Three-index conditions on a few orbitals: propadienone (H₂CCCO) with its H1–C1–C2–C3 dihedral at 140°, (6e, 6o)

The model geometry is planar Cs, with these bond lengths in Å: C1–C2 1.31; C2–C3 1.27; C3–O 1.17; C1–H1 1.08; C1–H2 1.08. Angles: C3–C2–C1 160°, O–C3–C2 169°, H1–C1–C2 121°, H2–C1–C2 123°. Dihedrals: O–C3–C2–C1 180°, C3–C2–C1–H1 180°. From there the two halves turn rigidly about C1–C2, until the dihedral H1–C1–C2–C3 is 140°. H is the Coulomb Hamiltonian of 6 electrons in the 6 natural orbitals of a singlet CASSCF/cc-pVDZ solution, with 11 inner orbitals kept full. This finite model is defined by its integrals in double precision, and its lower bounds say nothing about the continuum.

Orbitals (main atomic weights):
1: π(C2–C3, C3–O); O 2p 44%, C3 2p 37%
2: π(C2–C3); C2 2p 55%, C3 2p 26%
3: π(C1–C2); C1 2p 40%, C2 2p 37%
4: π*(C1–C2, C3–O); C1 2p 46%, C3 2p 19%, O 2p 17%
5: π*(C2–C3, C3–O); C3 2p 49%, C2 2p 33%
6: π*(C–C, C–O); C3 2p 41%, C2 2p 31%

The determinant Φ with occupations |222000⟩ lies at −189.5448 hartree. E is H's lowest singlet eigenvalue, in millihartree (mEh) from there, and −E will be called the correlation energy. On which orbitals must T1 and T2′ be imposed to mend the DQG lower bound?

Energy bounds are rounded outwards (lower ones down, upper ones up). The gaps and percentages that follow come from the printed numbers.

⟨H⟩ is linear in the one- and two-electron density matrices (the moments), so its minimum under conditions that every state obeys is a lower bound, here certified in interval arithmetic. The minimizing moments are called the optimum. With annihilators a, occupations n = a†a and their total N, ⟨B†B⟩ ≥ 0 for any linear combination B of monomials aa (D), a†a† (Q) or a†a (G). For aaa (T1) or a†aa (T2), the three-electron terms cancel in ⟨B†B + BB†⟩ ≥ 0. T2′ is ⟨B†B + CC†⟩ ≥ 0, where C is of type a†aa and B adds single annihilators to it. The moments are spin-invariant, and obey the sum rules ⟨X(N − 6)⟩ = ⟨XS_z⟩ = 0 for X = 1 or a†a.

Full CI (175 singlet functions) gives a state Ψ with the leading weights |222000⟩ 0.892, |220200⟩ 0.040, |202020⟩ 0.019, |121101⟩ 0.014, |022200⟩ 0.0051, |022101⟩ 0.0039 and occupations 1.949, 1.944, 1.884, 0.123, 0.056, 0.044. Ψ proves E ≤ −91.419 and is numerically exact, so a lower bound's gap to that is its own slack. DQG gives E ≥ −100.69 in 0.2 s, a gap of 9.271 mEh, or 10% of the correlation energy.

Restricted to k orbitals, T1 and T2′ are matrices with one row for each operator, or k(2k² − k + 1) spin-adapted rows. The DQG optimum, with (uncertified) occupations 1.943, 1.933, 1.878, 0.132, 0.065, 0.049, violates them by over 10⁻⁵ on 4 of the 15 pairs, 19 of the 20 triples and 15 of the 15 quadruples of orbitals. An eigenvalue is the least value of a condition's mean square over B with coefficients of norm 1. Each line below adds the conditions on one of the most violated sets to DQG, or on all sets of a size at once, as separate matrices.
orbitals | rows | lowest eigenvalue | E ≥ | DQG gap closed
{2,6} | 14 | −0.0053 | −100.63 | 0.6%
{1,5} | 14 | −0.0026 | −100.68 | 0.1%
{1,3,5} | 48 | −0.0092 | −100.53 | 1.7%
{2,5,6} | 48 | −0.0079 | −100.32 | 4.0%
{1,2,6} | 48 | −0.0075 | −100.50 | 2.0%
{1,3,4,6} | 116 | −0.016 | −98.76 | 21%
{1,2,3,5} | 116 | −0.011 | −100.12 | 6.1%
{1,3,4,5} | 116 | −0.011 | −99.97 | 7.8%
{1,3,5,6} | 116 | −0.010 | −100.36 | 3.6%
all pairs | 210 | – | −100.59 | 1.1%
all triples | 960 | – | −99.36 | 14%
all quadruples | 1740 | – | −97.18 | 38%

Now grow the best of those quadruples, 1 [π(C2–C3, C3–O)], 3 [π(C1–C2)], 4 [π*(C1–C2, C3–O)] and 6 [π*(C–C, C–O)], by adding each time the orbital that exposes the lowest eigenvalue. The DQG optimum violates T1 on the set. Take B₁ = a₆↑a₄↓a₃↑ and B₂ = a₆↑a₄↑a₃↓ (braces are anticommutators).
rounded mean of | Ψ | DQG
{B₁†, B₁} = n₃↑n₄↓n₆↑ + (1−n₃↑)(1−n₄↓)(1−n₆↑) = 1 − n₃↑ − n₄↓ − n₆↑ + n₃↑n₄↓ + n₃↑n₆↑ + n₄↓n₆↑ | 0.0096 | 0.0032
{B₂†, B₂} = n₃↓n₄↑n₆↑ + (1−n₃↓)(1−n₄↑)(1−n₆↑) | 0.0039 | 0.0000
{B₁†, B₂} = [n₆↑ + (1−n₆↑)]a†₃↑a†₄↓a₄↑a₃↓ = a†₃↑a†₄↓a₄↑a₃↓ | 0.0015 | 0.0031
In the last column B₂ has a mean square of about zero, which by Cauchy–Schwarz leaves no room for such a cross term. For B = B₁ − B₂, ⟨B†B + BB†⟩ = 0.0032 + 0.0000 − 2×0.0031 = −0.0030, against 0.0105 in Ψ.
The DQG optimum violates T2′ on the set. Take B₁ = a†₃↓a₆↑a₄↑, B₂ = a†₄↓a₆↑a₃↑ and B₃ = a†₄↓a₆↑a₄↑.
rounded mean of | Ψ | DQG
{B₁†, B₁} = (1−n₃↓)n₄↑n₆↑ + n₃↓(1−n₄↑)(1−n₆↑) = n₃↓ − n₃↓n₄↑ − n₃↓n₆↑ + n₄↑n₆↑ | 0.9156 | 0.9310
{B₂†, B₂} = n₃↑(1−n₄↓)n₆↑ + (1−n₃↑)n₄↓(1−n₆↑) | 0.0475 | 0.0443
{B₃†, B₃} = n₄↑(1−n₄↓)n₆↑ + (1−n₄↑)n₄↓(1−n₆↑) | 0.0027 | 0.0029
{B₁†, B₂} = −[n₆↑ + (1−n₆↑)]a†₄↑a†₄↓a₃↓a₃↑ = −a†₄↑a†₄↓a₃↓a₃↑ | 0.1956 | 0.2043
{B₁†, B₃} = −[n₄↑n₆↑ − (1−n₄↑)(1−n₆↑)]a†₄↓a₃↓ = (1 − n₄↑ − n₆↑)a†₄↓a₃↓ | 0.0005 | 0.0090
{B₂†, B₃} = [(1−n₄↓)n₆↑ − n₄↓(1−n₆↑)]a†₃↑a₄↑ = −(n₄↓ − n₆↑)a†₃↑a₄↑ | −0.0001 | −0.0011
For B = B₁ − 4B₂ − 2B₃, the last column gives ⟨B†B + BB†⟩ = 0.9310 + 16×0.0443 + 4×0.0029 − 8×0.2043 − 4×0.0090 − 16×0.0011 = −0.0366, against 0.1180 in Ψ. With 116 rows on {1,3,4,6} (0.4 s), E ≥ −98.76: 21% of the DQG gap is closed.

Adding orbital 2 or 5 would expose an eigenvalue of −0.012 or −0.012, so 2 [π(C2–C3)] is next. The previous optimum violates T1 on the enlarged set. Take B₁ = a₄↓a₂↑a₁↑, B₂ = a₆↓a₃↑a₂↑ and B₃ = a₄↓a₃↑a₂↑.
rounded mean of | Ψ | optimum
{B₁†, B₁} = n₁↑n₂↑n₄↓ + (1−n₁↑)(1−n₂↑)(1−n₄↓) = 1 − n₁↑ − n₂↑ − n₄↓ + n₁↑n₂↑ + n₁↑n₄↓ + n₂↑n₄↓ | 0.0484 | 0.0514
{B₂†, B₂} = n₂↑n₃↑n₆↓ + (1−n₂↑)(1−n₃↑)(1−n₆↓) | 0.0147 | 0.0102
{B₃†, B₃} = n₂↑n₃↑n₄↓ + (1−n₂↑)(1−n₃↑)(1−n₄↓) | 0.0129 | 0.0080
{B₁†, B₂} = −[n₂↑ + (1−n₂↑)]a†₁↑a†₄↓a₆↓a₃↑ = −a†₁↑a†₄↓a₆↓a₃↑ | 0.0177 | 0.0175
{B₁†, B₃} = −[n₂↑n₄↓ − (1−n₂↑)(1−n₄↓)]a†₁↑a₃↑ = (1 − n₂↑ − n₄↓)a†₁↑a₃↑ | −0.0008 | −0.0038
{B₂†, B₃} = [n₂↑n₃↑ − (1−n₂↑)(1−n₃↑)]a†₆↓a₄↓ = −(1 − n₂↑ − n₃↑)a†₆↓a₄↓ | 0.0069 | 0.0069
For B = B₁ − 2B₂ + 2B₃, the last column gives ⟨B†B + BB†⟩ = 0.0514 + 4×0.0102 + 4×0.0080 − 4×0.0175 − 4×0.0038 − 8×0.0069 = −0.0162, against 0.0296 in Ψ.
The previous optimum violates T2′ on the enlarged set. Take B₁ = n₂↑a₆↑, B₂ = n₂↓a₆↑ and B₃ = a†₂↓a₆↓a₂↑.
rounded mean of | Ψ | optimum
{B₁†, B₁} = n₂↑n₆↑ + n₂↑(1−n₆↑) = n₂↑ | 0.9721 | 0.9671
{B₂†, B₂} = n₂↓n₆↑ + n₂↓(1−n₆↑) | 0.9721 | 0.9671
{B₃†, B₃} = n₂↑(1−n₂↓)n₆↓ + (1−n₂↑)n₂↓(1−n₆↓) | 0.0052 | 0.0023
{B₁†, B₂} = n₂↑n₂↓n₆↑ + n₂↑n₂↓(1−n₆↑) = n₂↑n₂↓ | 0.9663 | 0.9607
{B₁†, B₃} = −a†₂↓a₆↓a₂↑a†₂↑a†₆↑a₂↑ = a†₂↓a†₆↑a₆↓a₂↑ | 0.0006 | 0.0041
{B₂†, B₃} = −a†₂↓a†₆↑a₂↓a†₂↓a₆↓a₂↑ = −a†₂↓a†₆↑a₆↓a₂↑ | −0.0006 | −0.0041
For B = B₁ − B₂ − 2B₃, the last column gives ⟨B†B + BB†⟩ = 0.9671 + 0.9671 + 4×0.0023 − 2×0.9607 − 4×0.0041 − 4×0.0041 = −0.0108, against 0.0276 in Ψ. With 230 rows on {1,2,3,4,6} (0.7 s), E ≥ −96.20: 48% of the DQG gap is closed.

Orbital 5 [π*(C2–C3, C3–O)] comes last. The previous optimum violates T1 on the enlarged set. Take B₁ = a₅↓a₅↑a₃↑, B₂ = a₆↑a₄↓a₂↑ and B₃ = a₅↑a₄↓a₂↑, with {B₁†, B₂} = 0.
rounded mean of | Ψ | optimum
{B₁†, B₁} = n₃↑n₅↑n₅↓ + (1−n₃↑)(1−n₅↑)(1−n₅↓) = 1 − n₃↑ − n₅↑ − n₅↓ + n₃↑n₅↑ + n₃↑n₅↓ + n₅↑n₅↓ | 0.0736 | 0.0725
{B₂†, B₂} = n₂↑n₄↓n₆↑ + (1−n₂↑)(1−n₄↓)(1−n₆↑) | 0.0343 | 0.0309
{B₃†, B₃} = n₂↑n₄↓n₅↑ + (1−n₂↑)(1−n₄↓)(1−n₅↑) | 0.0023 | 0.0018
{B₁†, B₃} = −[n₅↑ + (1−n₅↑)]a†₃↑a†₅↓a₄↓a₂↑ = −a†₃↑a†₅↓a₄↓a₂↑ | −0.0064 | −0.0123
{B₂†, B₃} = [n₂↑n₄↓ − (1−n₂↑)(1−n₄↓)]a†₆↑a₅↑ = −(1 − n₂↑ − n₄↓)a†₆↑a₅↑ | 0.0053 | 0.0060
For B = B₁ − B₂ + 5B₃, the last column gives ⟨B†B + BB†⟩ = 0.0725 + 0.0309 + 25×0.0018 − 10×0.0123 − 10×0.0060 = −0.0346, against 0.0484 in Ψ.
The previous optimum violates T2′ on the enlarged set. Take B₁ = a†₃↓a₄↑a₂↑, B₂ = a†₂↓a₅↑a₁↑ and B₃ = a†₂↓a₅↑a₂↑, with {B₁†, B₂} = 0.
rounded mean of | Ψ | optimum
{B₁†, B₁} = n₂↑(1−n₃↓)n₄↑ + (1−n₂↑)n₃↓(1−n₄↑) = n₃↓ − n₂↑n₃↓ + n₂↑n₄↑ − n₃↓n₄↑ | 0.0695 | 0.0688
{B₂†, B₂} = n₁↑(1−n₂↓)n₅↑ + (1−n₁↑)n₂↓(1−n₅↑) | 0.0424 | 0.0379
{B₃†, B₃} = n₂↑(1−n₂↓)n₅↑ + (1−n₂↑)n₂↓(1−n₅↑) | 0.0028 | 0.0019
{B₁†, B₃} = −[n₂↑ + (1−n₂↑)]a†₂↓a†₄↑a₅↑a₃↓ = −a†₂↓a†₄↑a₅↑a₃↓ | −0.0064 | −0.0123
{B₂†, B₃} = [(1−n₂↓)n₅↑ − n₂↓(1−n₅↑)]a†₁↑a₂↑ = −(n₂↓ − n₅↑)a†₁↑a₂↑ | −0.0081 | −0.0054
For B = B₁ + B₂ + 5B₃, the last column gives ⟨B†B + BB†⟩ = 0.0688 + 0.0379 + 25×0.0019 − 10×0.0123 − 10×0.0054 = −0.0228, against 0.0369 in Ψ. With 402 rows on {1,2,3,4,5,6} (1.8 s), E ≥ −91.768: 96% of the DQG gap is closed, and 0.349 mEh (0.38% of the correlation energy) is left.

Leaving one orbital out loses part of the full gain, from DQG to T1 and T2′ on all orbitals:
orbital | occupation in Ψ | E ≥ | share of the full gain lost
1 [π(C2–C3, C3–O)] | 1.949 | −97.36 | 63%
2 [π(C2–C3)] | 1.944 | −96.72 | 56%
3 [π(C1–C2)] | 1.884 | −98.10 | 71%
4 [π*(C1–C2, C3–O)] | 0.123 | −97.25 | 61%
5 [π*(C2–C3, C3–O)] | 0.056 | −96.20 | 50%
6 [π*(C–C, C–O)] | 0.044 | −97.86 | 68%

So 5 of the 6 orbitals, with 57% of the rows, bring 50% of what all 6 gain.